Casimir bounds for Fe₆Mn₂ as a cubane with a dangling site on each vertex

Sites 1, 5 are Mn²⁺ (s = 5/2); sites 2, 3, 4, 6, 7, 8 are Fe³⁺ (s = 5/2). H = Σ J Sᵢ·Sⱼ over 10 bonds (model values, cm⁻¹):
J = 40 on 2–6, 3–7, 4–8
J = 10 on 2–3, 2–4, 3–4
J = 4 on 1–2, 1–3, 1–4, 1–5
Bound E₀, the lowest of its 1,679,616 energies, by splitting H into solvable pieces.

Bounds are rounded outwards (lower ones down, upper ones up). Gaps, the slack and its shares come from the printed numbers.

If H is a sum of pieces, E₀ is at least the sum of their lowest eigenvalues. S(A) sums the spins on the sites A, so S(A)² = Σ s(s+1) + 2Σ Sᵢ·Sⱼ. Two such spins of sizes a and b, coupled to c (written a ⊗ b → c), have S(A)·S(B) = [c(c+1) − a(a+1) − b(b+1)]/2. Images are under the 6 symmetries generated by (3 4)(7 8) and (2 3)(6 7).

Minimizing each bond, E₀ ≥ −4×4×(5/2)×(5/2 + 1) − 3×10×(5/2)×(5/2 + 1) − 3×40×(5/2)×(5/2 + 1) = −1452.5. That would need S₁·S(2,3,4,5) = −4×8.75 = −35, below its minimum −27.5.

A star is a site with some of its neighbours. A linear program shares the couplings among stars:
  4 S₁·S(2,3,4,5) ≥ −4×(5/2)×(10 + 1) = −110
  5 S₂·S(3,4,6) ≥ −5×(5/2)×(15/2 + 1) = −106.25; likewise S₃·S(2,4,7) and S₄·S(2,3,8)
  35 S₂·S₆ ≥ −35×(5/2)×(5/2 + 1) = −306.25; likewise S₃·S₇ and S₄·S₈
Pairs in several pieces get their full J: 2×5 = 10 on 2–3; 35 + 5 = 40 on 2–6 (and pairs equivalent by symmetry). So E₀ ≥ −110 − 3×106.25 − 3×306.25 = −1347.5. No weights do better: ⟨Sᵢ·Sⱼ⟩ = −6.25 on 1–2, 1–3, 1–4, 2–3, 2–4, 3–4; −8.75 on 1–5, 2–6, 3–7, 4–8 obeys all such inequalities at this energy. But it makes S(1,2,3,4)² = 35 + 2×(−6×6.25) = −40, below its minimum 0.

Adding triangles and tetrahedra:
  2 S(1,2,3,4)² ≥ 0
  3 S(2,3,4)² ≥ 3×(1/2)×(3/2) = 2.25
  4 S₁·S₅ ≥ −4×(5/2)×(5/2 + 1) = −35
  40 S₂·S₆ ≥ −40×(5/2)×(5/2 + 1) = −350; likewise S₃·S₇ and S₄·S₈
Pairs in several pieces get their full J: 6 + 4 = 10 on 2–3 (and pairs equivalent by symmetry). Subtract the squares' s(s+1) terms, 17×8.75 = 148.75. So E₀ ≥ 2.25 − 35 − 3×350 − 148.75 = −1231.5. Bicliques such as S(1,2)·S(3,4) gain nothing.

S(A)², S(B)² and S(A)·S(B) commute, so mixed pieces are solvable too, bonded or not:
  1.6 S₂·S(1,3,4,6) + 0.35 S(1,3,4,6)² is least at 5/2 ⊗ 5 → 5/2: 1.6×(−15) + 0.35×30 = −13.5 [3 images]
  2 S₂·S(3,4,6) + 0.45 S(3,4,6)² is least at 5/2 ⊗ 11/2 → 3: 2×(−16.25) + 0.45×35.75 = −16.4125 [3 images]
  −0.7 S₆·S(1,3,4) + 0.25 S(1,3,4)² is least at 5/2 ⊗ 7/2 → 6: −0.7×8.75 + 0.25×15.75 = −2.1875 [3 images]
  −0.9 S₆·S(3,4) + 0.35 S(3,4)² is least at 5/2 ⊗ 3 → 11/2: −0.9×7.5 + 0.35×12 = −2.55 [3 images]
  4 S₁·S₅ ≥ −4×(5/2)×(5/2 + 1) = −35
  36.4 S₂·S₆ ≥ −36.4×(5/2)×(5/2 + 1) = −318.5; likewise S₃·S₇ and S₄·S₈
Pairs in several pieces get their full J: 1.6 + 2×0.7 + 2×0.5 = 4 on 1–2; 0.7 − 0.7 = 0 on 1–6; 2×2 + 2×1.6 + 0.9 + 2×0.7 + 0.5 = 10 on 2–3; 36.4 + 2 + 1.6 = 40 on 2–6; 0.9 + 0.7 − 0.7 − 0.9 = 0 on 2–7 (and pairs equivalent by symmetry). Subtract the squares' s(s+1) terms, 12.6×8.75 = 110.25. So E₀ ≥ −3×13.5 − 3×16.4125 − 3×2.1875 − 3×2.55 − 35 − 3×318.5 − 110.25 = −1204.7.

Any state's mean energy bounds E₀ from above. A collinear state with 3, 4, 5, 6 down frustrates 1–2, 3–4 and gives −3×250 − 2×62.5 − 3×25 + 25 + 62.5 = −862.5. In a coupled state Sᵢ acts as gᵢS(A) (projection theorem), with g = 1 at first. Joining A to B adds the energy K times the product S(A)·S(B), where K = Σ J gᵢgⱼ over the bonds between them:
  S₄ with S₈, 5/2 ⊗ 5/2 → 0: product (0 − 8.75 − 8.75)/2 = −8.75, K = 40, energy −350.
  S₂ with S₆, 5/2 ⊗ 5/2 → 0: product (0 − 8.75 − 8.75)/2 = −8.75, K = 40, energy −350.
  S₁ with S₅, 5/2 ⊗ 5/2 → 0: product (0 − 8.75 − 8.75)/2 = −8.75, K = 4, energy −35.
  S₃ with S₇, 5/2 ⊗ 5/2 → 0: product (0 − 8.75 − 8.75)/2 = −8.75, K = 40, energy −350.
So E₀ ≤ −3×350 − 35 = −1085, with S = 0.

method | certified E₀ | relative gap to −1140.5
10 bonds | ≥ −1452.5 | 27%
+ 44 stars | ≥ −1347.5 | 18%
+ 5 triangles and tetrahedra | ≥ −1231.5 | 8.0%
+ 3 bicliques | ≥ −1231.5 | 8.0%
16 pieces as above | ≥ −1204.7 | 5.6%
best mixed pieces found (<0.1 s) | ≥ −1204.1 | 5.6%
SDP, ⟨O†O⟩ ≥ 0 for O linear in the spins (9 moments, <0.1 s) | ≥ −1223.3 | 7.3%
SDP, O quadratic (100 moments, 0.1 s) | ≥ −1146.8 | 0.55%
collinear | ≤ −862.5 | 24%
coupled | ≤ −1085.0 | 4.9%
matrix-product state (42 multiplets kept, S = 0, 0.9 s) | ≤ −1140.5 | 0

Uncertified ⟨Sᵢ·Sⱼ⟩, averaged over images, in the matrix-product state (coupled state in brackets): −1.00 (0.00) on 1–2, −8.68 (−8.75) on 1–5, −2.30 (0.00) on 2–3, −8.54 (−8.75) on 2–6. The last split's slack, −1140.5 + 1204.7 = 64.2, divides among its pieces by how far their means in that state (from unrounded correlations) exceed their minima:
piece | mean | minimum | share with images
36.4 S₂·S₆ | −310.85 | −318.5 | 36%
1.6 S₂·S(1,3,4,6) + 0.35 S(1,3,4,6)² | −9.6 | −13.5 | 18%
2 S₂·S(3,4,6) + 0.45 S(3,4,6)² | −12.6 | −16.4125 | 18%
−0.9 S₆·S(3,4) + 0.35 S(3,4)² | 0.54 | −2.55 | 14%
−0.7 S₆·S(1,3,4) + 0.25 S(1,3,4)² | 0.6 | −2.1875 | 13%
4 S₁·S₅ | −34.73 | −35 | <0.5%
Rounding makes the shares total 99%.